Bose–Hubbard model on the square tube at filling 1/2

Each site of the infinite square tube (four legs, joined by a ring of rungs at every step) holds any number of bosons, n = b†b. A site has 2 leg bonds and 2 rung bonds.
H = −Σ_leg K_ij − 2 Σ_rung K_ij + Σ u_i, with K_ij = b_i†b_j + h.c. and u = 30n(n − 1).
Bound e, the lowest energy per site at mean density ⟨n⟩ = 1/2.

Bounds and percentage ranges are rounded outwards (lower ends down, upper ends up). Gaps and other percentages come from the printed numbers.

Anderson's bound writes H as a sum of overlapping cluster Hamiltonians h, each at least its lowest level. Single bonds need no chemical potential here. Each h conserves N = Σ n, so small N can be diagonalized (levels at or near the minimum are rounded down, to certified floors). For the tail of large N, h is bounded by a sum of one-site floors, since ±K_ij ≤ n_i + n_j.
A leg bond has h = −K₁₂ + (1/6)(u₁ + u₂). On |1, 1⟩, |2, 0⟩ (symmetrized) it is [0, −2; −2, 10]. For N = 0…2 the lowest levels are 0, −1.0001, −0.385. For whole n the floor is 5n² − 6n ≥ 9n − 10 on each end, so h ≥ 9N − 20, which is at least 7 from N = 3 on.
A rung bond has 2 times the h of a leg bond.
So e ≥ −1.0001 − 2.0002 ≥ −3.001.

For the star of bonds around a site, let h be 0.51u + 0.46n at the centre, plus the mean of 0.17u + 0.11n − K over its 2 leg neighbours, plus the mean of 0.32u + 0.3n − 2K over its 2 rung neighbours. For N = 0…5 the lowest levels are 0, −1.295, −1.6079, −1.6089, −1.297, 0.087. For whole n the floor is 15.3n² − 17.84n ≥ 5n − 7.54 on the centre, 2.55n² − 2.995n ≥ 5n − 5.79 on each of 2 tips and 4.8n² − 5.65n ≥ 5n − 5.85 on each of 2 tips, so h ≥ 5N − 30.82, which is at least −0.82 from N = 6 on. The stars add up to H with u replaced by u + 0.87n, so e ≥ −0.435 − 1.6089 ≥ −2.044.

Trial states bound e from above. The best Gutzwiller product of one-site states that was found has probabilities P(0), P(1), … ≈ 0.503, 0.495, 0.002, <0.001, … with |⟨b⟩| = 0.55. From its unrounded amplitudes, on-site energy 0.159 and hopping −1.814 give e ≤ −1.655. Products of clusters of 2 sites, holding 1/2 of the rung bonds, give −1.714. Matrix-product states of bond dimension 2, 4, 8 and 12 give −1.791, −1.833, −1.846 and −1.849.

In the table, a cluster's bonds first have equal weights within a class, each with its share of its ends. Then each u, n and bond gets its own weight. The chemical potential is optimized for every entry. Sectors up to the listed N are certified one by one, on symmetric states, which hold the lowest level by Perron–Frobenius. A double star is a bond and every bond that touches it. 'With all neighbours' adds every adjacent site, and all bonds among them. Gaps from the reweighted bounds to −1.849 are relative to T = 2.00, the size of the hopping energy in the matrix-product state.
clusters | sites | N ≤ | states in the largest sector | e ≥ (equal) | e ≥ (reweighted) | gap | seconds
bonds | 2, 2 | 24 | 13 | −3.001 | −3.001 | 58% | 0.1
4-rings | 4, 4 | 6 | 24 | −2.272 | −2.256 | 20% | 0.1
stars | 5 | 8 | 175 | −2.044 | −2.044 | 9.8% | 0.2
two 4-rings on one bond | 6, 6, 6 | 9 | 1001 | −2.109 | −2.043 | 9.7% | 1
double stars | 8, 8 | 11 | 6036 | −2.017 | −1.973 | 6.2% | 3
bonds with all neighbours | 8, 8 | 11 | 8334 | −2.031 | −1.961 | 5.6% | 3
sections 2 sites long | 8 | 11 | 2178 | −1.975 | −1.975 | 6.3% | 0.4

Once averaged over the lattice's symmetries, a state has the same ⟨n⟩, ⟨u⟩ and ⟨K⟩ throughout each class, and reweighting exploits that. The optimum of the equally weighted bonds with all neighbours has these uncertified averages (leaving out a cluster whose bonds' best weights are nearly 0, where any missing share lies):
part | averages | its best share of the class's u or K
α: 2 sites of degree 4 | ⟨n⟩ = 0.49, ⟨u⟩ = 0.128 | 0.58
β: 4 sites of degree 2 | ⟨n⟩ = 0.50, ⟨u⟩ = 0.100 | 0.19
γ: 2 sites of degree 2 | ⟨n⟩ = 0.50, ⟨u⟩ = 0.131 | 0.22
1 rung bond α–α | ⟨K⟩ = 0.72 | 0.39
4 leg bonds α–β | ⟨K⟩ = 0.55 | 0.99
2 rung bonds α–γ | ⟨K⟩ = 0.72 | 0.47
2 rung bonds β–β | ⟨K⟩ = 0.91 | 0.04
1 rung bond γ–γ | ⟨K⟩ = 0.80 | 0.10
After reweighting, ⟨u⟩ = 0.151 on sites, ⟨K⟩ = 0.73 on rung bonds and ⟨K⟩ = 0.66 on leg bonds. Leaving the weights of n, of u or of the bonds unoptimized gives −1.970, −1.985 or −2.030. With all weights free, also making equivalent sites agree on every P(n) up to n = 4 adds nothing visible. Thus −1.961 ≤ e ≤ −1.849, and the Gutzwiller bound is too high by 9.7% to 16% of T.

With the hopping scaled by s, using reweighted double stars:
s | e ≥ | Gutzwiller e ≤ | its largest |⟨b⟩|
1/4 | −0.463 | −0.384 | 0.51
1/2 | −0.947 | −0.788 | 0.53
3/4 | −1.451 | −1.211 | 0.54
5/4 | −2.512 | −2.119 | 0.56
3/2 | −3.066 | −2.602 | 0.57
2 | −4.217 | −3.624 | 0.59
As e is concave in s, the true hopping energy at s = 1 is at least (−4.217 + 1.849)/1 = −2.368 and at most (−1.849 + 0.463)/0.75 = −1.848.